Ground-state bootstrap of a soft mode with three components

On the whole of ℝ³, with ħ = 1, H = ½(p_x² + p_y² + p_z²) + V and
  V = −3(x² + y² + z²) + 0.5(x² + y² + z²)² − 0.5(xy + yz + xz) − 0.5xy.
Bound the ground energy E₀ on both sides.

Bounds, including derived ones, are rounded outwards (lower ones down, upper ones up). Widths and growth factors come from the printed numbers.

Expanded, V = 0.5x⁴ + x²y² + x²z² + 0.5y⁴ + y²z² + 0.5z⁴ − 3x² − xy − 0.5xz − 3y² − 0.5yz − 3z². The ground state is invariant under (x, y, z) → (−x, −y, −z) and (x, y) → (y, x). The partial derivatives of V are
  V_x = 2x³ + 2xy² + 2xz² − 6x − y − 0.5z
  V_y = 2x²y + 2y³ + 2yz² − x − 6y − 0.5z
  V_z = 2x²z + 2y²z + 2z³ − 0.5x − 0.5y − 6z
Stationarity, ⟨[H, O]⟩ = 0, gives
  O = xp_x: ⟨p_x²⟩ = 2⟨x⁴⟩ + 2⟨x²y²⟩ + 2⟨x²z²⟩ − 6⟨x²⟩ − ⟨xy⟩ − 0.5⟨xz⟩
  O = zp_z: ⟨p_z²⟩ = 2⟨x²z²⟩ + 2⟨y²z²⟩ + 2⟨z⁴⟩ − 0.5⟨xz⟩ − 0.5⟨yz⟩ − 6⟨z²⟩
  O = xp_z − zp_x: −0.5⟨x²⟩ − 0.5⟨xy⟩ + ⟨yz⟩ + 0.5⟨z²⟩ = 0
  O = yp_z − zp_y: −0.5⟨xy⟩ + ⟨xz⟩ − 0.5⟨y²⟩ + 0.5⟨z²⟩ = 0
So E₀ = ⟨ε⟩, with ε = 1.5x⁴ + 3x²y² + 3x²z² + 1.5y⁴ + 3y²z² + 1.5z⁴ − 6x² − 2xy − xz − 6y² − yz − 6z².

Every state has ⟨O†O⟩ ≥ 0, and the ground state also has ⟨O†[H, O]⟩ ≥ 0, as O cannot lower its energy. For O = ∂_x + W, with a polynomial W, these are ⟨P⟩ ≥ 0 and ⟨N⟩ ≥ 0, where
  P = xV_x + W² − W_x, N = ½V_xx − 2WV_x + 0.5|∇W|², and likewise in the other variables.

From below:
  O = ∂_x + x − 0.6y − 0.3z: P₁ = 2x⁴ + 2x²y² + 2x²z² − 5x² − 2.2xy − 1.1xz + 0.36y² + 0.36yz + 0.09z² − 1
  O = ∂_y − 0.6x + y − 0.3z: P₂ = 2x²y² + 2y⁴ + 2y²z² + 0.36x² − 2.2xy + 0.36xz − 5y² − 1.1yz + 0.09z² − 1
  O = ∂_z − 0.3x − 0.3y + 1.1z: P₃ = 2x²z² + 2y²z² + 2z⁴ + 0.09x² + 0.18xy − 1.16xz + 0.09y² − 1.16yz − 4.79z² − 1.1
  ε − 0.5P₁ − 0.5P₂ − 0.5P₃ = 0.5x⁴ + x²y² + x²z² + 0.5y⁴ + y²z² + 0.5z⁴ − 3.725x² + 0.11xy − 0.05xz − 3.725y² − 0.05yz − 3.695z² + 1.55
This equals −5.65 + vᵀGv, where the positive pivots of G's Gaussian elimination show that it is a sum of squares:
  v = (z², yz, y², xz, xy, x², 1), G = [0.5, 0, 0.48, 0, −0.021, 0.48, −1.8475; 0, 0.04, 0, 0.021, −0.007, 0.007, −0.025; 0.48, 0, 0.5, 0.007, 0, 0.48, −1.8625; 0, 0.021, 0.007, 0.04, −0.007, 0, −0.025; −0.021, −0.007, 0, −0.007, 0.04, 0, 0.055; 0.48, 0.007, 0.48, 0, 0, 0.5, −1.8625; −1.8475, −0.025, −1.8625, −0.025, 0.055, −1.8625, 7.2], pivots ≈ 0.50, 0.040, 0.039, 0.028, 0.026, 0.023, 0.043
Hence E₀ ≥ −5.65.

From above:
  O = ∂_x + 1.6x: N₄ = −6.4x⁴ − 6.4x²y² − 6.4x²z² + 22.2x² + 3.2xy + 1.6xz + y² + z² − 1.72
  O = ∂_y + 1.6y: N₅ = −6.4x²y² − 6.4y⁴ − 6.4y²z² + x² + 3.2xy + 22.2y² + 1.6yz + z² − 1.72
  O = ∂_z + 1.1z: N₆ = −4.4x²z² − 4.4y²z² − 4.4z⁴ + x² + 1.1xz + y² + 1.1yz + 16.2z² − 2.395
  −ε − 0.24N₄ − 0.24N₅ − 0.35N₆ = 0.036x⁴ + 0.072x²y² + 0.076x²z² + 0.036y⁴ + 0.076y²z² + 0.04z⁴ + 0.082x² + 0.464xy + 0.231xz + 0.082y² + 0.231yz − 0.15z² + 1.66385
This equals 1.3 + Σ vᵀGv:
  v = (z², yz, xz, x² + y², 1), G = [0.04, 0, 0, 0.03, −0.1; 0, 0.016, 0, 0, 0.0155; 0, 0, 0.016, 0, 0.0155; 0.03, 0, 0, 0.036, −0.08; −0.1, 0.0155, 0.0155, −0.08, 0.36385], pivots ≈ 0.040, 0.016, 0.016, 0.014, 0.082
  v = (z, y, x), G = [0.05, 0.1, 0.1; 0.1, 0.242, 0.232; 0.1, 0.232, 0.242], pivots ≈ 0.050, 0.042, 0.018
Hence E₀ ≤ −1.3.

Give weight 1 to x, y and z and weight 2 to each momentum. Both conditions, for all O up to a total weight, and stationarity, for products of two such O, form a semidefinite program in the moments. Its least and greatest ⟨H⟩ bound E₀, and its duals are checked exactly. The width between the bounds is relative to the zero-point energy, E₀ − min V ≈ 3.15.

constraints | free moments | lower | upper | width | seconds
⟨V⟩ with position moments only | 13 | −6.7823 | none | — | 0.03
weight 2, without ⟨O†[H, O]⟩ ≥ 0 | 12 | −5.32 | none | — | 0.04
weight 2 (13 operators) | 12 | −5.32 | −2.05 | 1.0 | 0.07
weight 3 (32 operators) | 32 | −3.81 | −2.25 | 0.50 | 0.2
weight 4 (71 operators) | 65 | −3.648 | −3.46 | 0.060 | 1
weight 5 (140 operators) | 129 | −3.63386 | −3.610 | 0.0076 | 8
weight 6 (259 operators) | 225 | −3.6334627 | −3.623 | 0.0033 | 98

Trial states give E₀ ≤ −3.38 (Hartree product) and E₀ ≤ −3.6334532 (24 oscillator states a variable). The bootstrap's upper bound passes the first at weight 4.

With constraints left out at weight 4, each bound's distance from the opposite end of the best interval, [−3.6334627, −3.6334532], grows by the factor in brackets:

restriction | lower | upper
no product of two momenta | −3.686 (×3.6) | −3.36 (×1.6)
no O above weight 2 mixes variables | −4.25 (×42) | −2.05 (×9.1)
⟨O†O⟩ only without momenta | −4.96 (×91) | −3.30 (×1.9)
⟨O†O⟩ only to weight 3 | −3.78 (×10) | −3.30 (×1.9)
no O of weight 4 acts on z | −3.684 (×3.5) | −2.77 (×5.0)

The same constraints bound other means. The further columns are uncertified.

mean of | certified at weight 4 | a loose optimum at weight 2, without ⟨O†[H, O]⟩ ≥ 0 | Hartree product state
x² | [1.13, 1.26] | 1.38 | 1.23
z² | [0.860, 0.905] | 0.93 | 0.76
xy | [0.74, 0.93] | 1.06 | 0.98
yz | [0.50, 0.66] | 0.76 | 0.65
x⁴ | [2.33, 2.66] | 2.49 | 2.44
p_x² | [0.84, 1.06] | 0.49 | 1.08

The covariance of x and y is in [0.74, 0.93], so they are correlated. The variance of x is at least 1.13, so the dipole sum rule makes its polarizability at least 4 × 1.13² ≥ 5.107. The harmonic approximation min V + ½Σω, with min V ≈ −6.782 and ω ≈ 1.32, 1.54, 3.84, gives −3.432, which is provably too high.